Consistent marginals for the spin-(3/2, 1) Heisenberg chain with three-site exchange

Each cell n ∈ ℤ has spins aₙ and bₙ of lengths 3/2 and 1 (ħ = 1), and

H = Σₙ [aₙ·bₙ + bₙ·aₙ₊₁ − 0.25 ({aₙ·bₙ, bₙ·aₙ₊₁} + {bₙ·aₙ₊₁, aₙ₊₁·bₙ₊₁})],

where braces are an anticommutator. Bound the ground-state energy per cell, e, by requiring a cluster's density matrix to look translation invariant.

Gaps and percentages come from the printed, rounded numbers, unless stated otherwise.

On the consecutive sites a₁, b₁, a₂, b₂, a₃ (written a₁…a₃), sharing each term equally among its copies gives

K = (1/2) (a₁·b₁ + a₂·b₂ + b₁·a₂ + b₂·a₃) − (1/8) ({a₁·b₁, b₁·a₂} + {a₂·b₂, b₂·a₃}) − (1/4) {b₁·a₂, a₂·b₂},

whose translates add up to H. The lowest sectors of K begin at −6.315 for total spin ½ (15 multiplets), −6.877 for 3/2 (24) and −7.4484 for 5/2 (24). So e ≥ −7.4484 (bounds are verified and rounded outwards). Averaged over translations, the true state has the same reduced density matrix (marginal) on a₁b₁a₂ and a₂b₂a₃, and minimizing ⟨K⟩ under that condition raises the bound to −7.3506. To see what matters, each row below requires one more operator to have the same mean on all its copies in the cluster. Each was picked for its gain and simplicity, from up to 13 tried at that step. Any last rows that gained almost nothing are left out.

operator | copies' means in the previous optimal density matrix | e ≥ | part of the full gain so far | lost if only this row is dropped (from unrounded values)
aₙ·bₙ | −1.78, −2.07 | −7.3714 | 79% | 92%
{bₙ·aₙ, aₙ·aₙ₊₁} (anticommutator) | −8.40, −8.05 | −7.3613 | 89% | 17%
(aₙ·aₙ₊₁)² | 4.776, 4.835 | −7.3526 | 98% | 9%

The multipliers of these conditions add terms that cancel between translates. Rounded, they give the certificate

K′ = 1.33 a₁·b₁ − 0.33 a₂·b₂ + 0.5 b₁·a₂ + 0.5 b₂·a₃ − 0.125 {a₁·b₁, b₁·a₂} − 0.125 {a₂·b₂, b₂·a₃} − 0.25 {b₁·a₂, a₂·b₂} − 0.15 {b₁·a₁, a₁·a₂} + 0.15 {b₂·a₂, a₂·a₃} − 0.28 (a₁·a₂)² + 0.28 (a₂·a₃)².

The lowest sectors of K′ begin at −7.039 for total spin ½, −7.335 for 3/2 and −7.35265 for 5/2. So e ≥ −7.3527. The last row's −7.3526 uses the multipliers before rounding, and the full −7.3506 uses all the conditions, in separate certificates.

Matrix-product states of bond dimension χ give e ≤ −7.054 (χ = 2), −7.160 (χ = 4) and −7.180 (χ = 8 to 32). The best product state found has −5.250, so the correlation energy is about 1.930. The table's three lower bounds impose no condition, equal means for the terms of H, and equal marginals. The gap from the third to −7.180 is given relative to the correlation energy.

best cluster tried of each length | states | no condition | terms of H | marginals | gap | time
a₁…b₂ | 144 | −7.944 | −7.554 | −7.548 | 19% | 0.2 s
a₁…a₃ | 576 | −7.4484 | −7.365 | −7.3506 | 8.8% | 0.3 s
a₁…b₃ | 1728 | −7.578 | −7.349 | −7.272 | 4.8% | 0.5 s
a₁…a₄ | 6912 | −7.317 | −7.284 | −7.212 | 1.7% | 6 s

Hence −7.212 ≤ e ≤ −7.180. The lower bound comes from the marginals on a₁…a₄, by a separate certificate that is not printed. On a₁…a₄, operators outside H close 69% of the gap left at −7.284.

uncertified mean | optimum on 5 spins | on 7 | trial state
aₙ·bₙ | −1.949 | −1.926 | −1.920
bₙ·aₙ₊₁ | −1.949 | −1.926 | −1.920
{aₙ·bₙ, bₙ·aₙ₊₁} | 6.570 | 6.386 | 6.342
{bₙ·aₙ₊₁, aₙ₊₁·bₙ₊₁} | 7.237 | 7.052 | 7.022
{bₙ·aₙ, aₙ·aₙ₊₁} | −8.245 | −7.893 | −7.739
(aₙ·aₙ₊₁)² | 4.803 | 4.704 | 4.653

The optimum has entropy 2.59 bits on a₁…a₃ but 2.67 on a₁b₁a₂, a drop that no translation-invariant state can have. On a₁…a₄ the drop is 0.055 bits.

With coefficient g on O = {aₙ·bₙ, bₙ·aₙ₊₁} + {bₙ·aₙ₊₁, aₙ₊₁·bₙ₊₁}, equal marginals within a₁…b₃ and freshly optimized trial states with χ ≤ 16 give:

g | e ≥ | e ≤ | product state | gap | ⟨O⟩ at the optimum | in the trial state
−0.125 | −5.578 | −5.513 | −4.125 | 4.7% | 13.520 | 13.302
−0.25 | −7.272 | −7.180 | −5.250 | 4.8% | 13.583 | 13.365
−0.375 | −8.972 | −8.853 | −6.375 | 4.8% | 13.608 | 13.389
−0.5 | −10.674 | −10.527 | −7.500 | 4.9% | 13.620 | 13.402
−0.75 | −14.081 | −13.879 | −9.750 | 4.9% | 13.632 | 13.413